Magnetization steps of spins 1/2 on a trivalent cage of 2 triangles and 6 pentagons

All 12 sites have spin s = 1/2. H = Σ J Sᵢ·Sⱼ over 18 bonds:
J = 1 on the path 1–2–…–12, 1–3, 1–6, 2–8, 4–9, 5–11, 7–12, 10–12
Bound the lowest energy E(S) of each total spin. With M the total Sᶻ, which M are provably the ground state's in H − hM?

Bounds on E(S) are rounded outwards (lower ones down, upper ones up), and the largest ε is rounded up. Gaps, steps and percentages come from the printed numbers.

The polarized state has E(6) = 18×0.25 = 4.5. A magnon Σ uᵢS⁻ᵢ lowers this by ε if εuᵢ = Σⱼ J sⱼ(uᵢ − uⱼ). Here Σⱼ J sⱼ is 1.5 on every site, which leads to ε(ε − 1)(ε − 3/2)²(ε − 5/2)²(ε² − 3ε + 1)(ε² − 3ε + 7/4)² = 0. The largest ε is the top root of ε² − 3ε + 1, just under 2.6181. Magnons are bosons whose hard cores and SᶻSᶻ repulsion (J > 0) only raise the energy, so E(6 − k) ≥ 4.5 − 2.6181k, and ε is the saturation field.

For S = 2, split H − 0.5M into solvable pieces, whose minima add up to a lower bound. S(A) sums the spins on the sites A, and a ⊗ b → c gives the sizes of two spins and of their sum. M′ is a piece's own M:
  0.5 S₁·S₆ − 0.5M′ is least at 1/2 ⊗ 1/2 → 0: 0.5×(−0.75) − 0.5×0 = −0.375; likewise S₂·S₈, S₃·S₄, S₅·S₁₁, S₇·S₁₂ and S₉·S₁₀
  0.5 S₄·S(3,5,9) is least at 1/2 ⊗ 3/2 → 1: 0.5×(−1.25) = −0.625; likewise S₅·S(4,6,11), S₆·S(1,5,7), S₇·S(6,8,12), S₈·S(2,7,9) and S₉·S(4,8,10)
  0.5 S(1,2,3)² is least at spin 1/2: 0.5×0.75 = 0.375; likewise S(10,11,12)²
Bonds in several pieces get their full J: 2×0.5 = 1 on 1–6, 4–5 (and bonds equivalent by symmetry). The pieces' fields total 0.5 on every site. Subtract the squares' s(s+1) terms, 2.25. The sum is −6×0.375 − 6×0.625 + 2×0.375 − 2.25 = −7.5, so at M = S, E(S) ≥ −7.5 + 0.5S.

A moment bound minimizes ⟨H⟩ requiring only ⟨O†O⟩ ≥ 0 for spin polynomials O of a given degree (at degree 3, scalars and vectors on connected sites), and that S² acts as S(S+1) in the moments used. From degree 2 it also uses two facts about a sector's lowest state: ⟨[H, Sᵢ·Sⱼ×Sₖ]⟩ = 0, and ⟨[O, [H, O]]⟩ ≥ 0 for O = Σ c Sᵢ·Sⱼ. At S = 2 the sizes are 10 (<0.1 s), 160 (0.2 s) and 464 (0.4 s) moments. Certified bounds on E(S), with the pieces retuned for each S:
S | multiplets | magnons ≥ | pieces ≥ | degree 1 ≥ | degree 2 ≥ | degree 3 ≥ | trial ≤
5 | 11 | 1.881 | 1.500 | −2.863 | 1.811 | 1.881 | 1.882
4 | 54 | −0.737 | −1.500 | −4.950 | −0.763 | −0.586 | −0.511
3 | 154 | −3.355 | −4.125 | −6.620 | −2.961 | −2.772 | −2.540
2 | 275 | −5.973 | −6.500 | −7.872 | −4.514 | −4.395 | −4.098
1 | 297 | −8.591 | −7.000 | −8.707 | −5.407 | −5.289 | −5.053
0 | 132 | −11.209 | −7.500 | −9.124 | −5.780 | −5.676 | −5.653

Relative to the spectrum's width, about 4.5 + 5.653 = 10.153, the worst gaps to the trial energies are 55% for magnons (at S = 0), 24% for pieces (at S = 2), 47% for degree 1 (at S = 5), 4.1% for degree 2 (at S = 3) and 2.9% for degree 3 (at S = 2).

M = S is lowest wherever its trial energy − hS is below the lower bound − hS′ of every other spin S′. That proves these steps below saturation:
  M = 0 between h = 0 and −5.289 + 5.653 = 0.364
  M = 1 between h = −5.053 + 5.676 = 0.623 and −4.395 + 5.053 = 0.658
  M = 2 between h = −4.098 + 5.289 = 1.191 and −2.772 + 4.098 = 1.326
  M = 3 between h = −2.54 + 4.395 = 1.855 and −0.586 + 2.54 = 1.954
  M = 4 between h = −0.511 + 2.772 = 2.261 and 1.881 + 0.511 = 2.392
  M = 5 between h = 1.882 + 0.586 = 2.468 and 4.5 − 1.882 = 2.618
The widest of these, at M = 0, spans 14% of the saturation field.